The transverse-field Ising model on a polyhedron of 16 triangles and 4 pentagons, at Γ = 3

With Pauli matrices on 16 sites, H = C − Γ Σ Xᵢ and C = Σ J ZᵢZⱼ over 34 bonds:
J = 2 on 3–6, 4–15, 6–8, 7–12, 10–16, 13–16
J = 1 on the path 2–3–…–16, 1–3, 1–13, 2–6, 2–7, 4–6, 5–8, 10–15, 11–16, 12–16, 14–16
J = −1 on 1–2, 1–14, 5–9, 9–11
Bound the lowest energy E₀.

Bounds are rounded outwards (lower ones down, upper ones up), and the values g(b) are rounded down before they are summed. Errors come from the printed bounds.

C is least, −24, in 8 configurations, such as {1,2,4,8,10,12,14} down, which frustrates 3–6, 5–6, 6–7, 11–16, 13–16, 15–16. So −24 − 16×3 = −72 ≤ E₀ ≤ −48, the energy with every X = 1. Give each site half of its bonds' energy, of size at most ½Σ|J|. Xᵢ anticommutes with that, so E₀ ≥ −6×√(3² + 2²) − 8×√(3² + 2.5²) − 2×√(3² + 4²) ≥ −62.875. That ignores frustration. Sharing out only 0.9C, and bounding the rest by C's minimum, E₀ ≥ −0.1×24 − 6×√(3² + 1.8²) − 8×√(3² + 2.25²) − 2×√(3² + 3.6²) ≥ −62.764.

No off-diagonal element is positive, so E₀ ≥ min Hψ/ψ over configurations, for any ψ > 0 (Barta). Take ψ = r^(C/2) with r = 0.8695. If flipping site i raises C by 2bᵢ, then Hψ/ψ = Σ g(bᵢ) with g(b) = −b/2 − 3×0.8695ᵇ, which is at least −4.981 at b = 8, −4.297 at 6, −3.991 at 5, −3.715 at 4, −3.473 at 3, −3.269 at 2, −3.109 at 1, −3 at 0, −2.951 at −1, −2.969 at −2, −3.064 at −3, −3.249 at −4, −3.537 at −5, −3.943 at −6, −5.183 at −8. The worst configuration at 7 of the 28 values of C:
C | configurations | down spins of the worst | Hψ/ψ
−24 | 8 | {1,2,4,8,10,12,14} | 4g(5) + 4g(4) + 2g(3) + 2g(2) + 2g(1) + 2g(0) ≥ −56.526
−22 | 16 | {1,2,4,6,10,12,14} | 3g(5) + 3g(4) + 3g(3) + 4g(2) + g(1) + g(0) + g(−1) ≥ −55.673
−20 | 64 | {1,2,4,5,8,10,12,14} | 2g(5) + 3g(4) + 4g(3) + 3g(2) + 2g(1) + g(0) + g(−2) ≥ −55.013
−6 | 5456 | {1,2,4,8,12} | 3g(5) + g(4) + g(3) + 3g(2) + g(1) + 2g(0) + 2g(−1) + g(−4) + g(−5) + g(−6) ≥ −54.708
4 | 5376 | {1,2,4,8} | 2g(5) + g(4) + 3g(2) + g(1) + g(0) + 2g(−1) + g(−2) + g(−3) + g(−4) + 2g(−5) + g(−8) ≥ −55.054
12 | 1824 | {3,8} | 2g(5) + 2g(2) + 3g(0) + 2g(−2) + 2g(−3) + 4g(−5) + g(−8) ≥ −54.917
32 | 8 | {} | 2g(0) + 4g(−2) + 8g(−5) + 2g(−8) ≥ −56.538
The other 21 values of C give at least −55.242, so Barta's bound is E₀ ≥ −56.538.

The eigenvector certifies −51.95917 ≤ E₀ ≤ −51.95916. It has mean X ≈ 0.92, and weight ≈ 0.0078 on the 8 minima of C. Optimized Barta and Rayleigh bounds, with sizes counted after symmetry, and errors from that upper end relative to the 3.95916 that it gains below −48:
  log ψ ∝ C (1 parameter, 0.1 s): −56.522 (115%) and −51.845 (2.9%)
  a weight per bond (9 parameters, 0.3 s): −54.785 (71%) and −51.872 (2.2%)
  + ZᵢZⱼ at distance 2 (24 parameters, 1 s): −52.654 (18%) and −51.9537 (0.14%)
  + all ZᵢZⱼ (36 parameters, 1 s): −52.411 (11%) and −51.9576 (0.039%)
  + any function of each bᵢ (52 parameters, 3 s): −52.138 (4.5%) and −51.9587 (0.012%)
Minimizing ⟨H⟩ subject only to ⟨O†O⟩ ≥ 0 needs no enumeration. It gives −52.209 (6.3%; 113 moments) with O spanned by 1 and single Paulis and −52.209 (6.3%; 350 moments, 0.1 s) with bond ZZ too.

The two simple lower bounds at other fields, each retuned, with wC shared out among the sites and the rest bounded by C's minimum:
Γ | w | anticommutation ≥ | r | Barta ≥ | E₀ ≤
0.25 | 0.05 | −27.30 | 0.603 | −25.31 | −24.66
1 | 0.3 | −36.93 | 0.7482 | −31.65 | −28.48
10 | 1 | −165.20 | 0.9532 | −163.06 | −161.24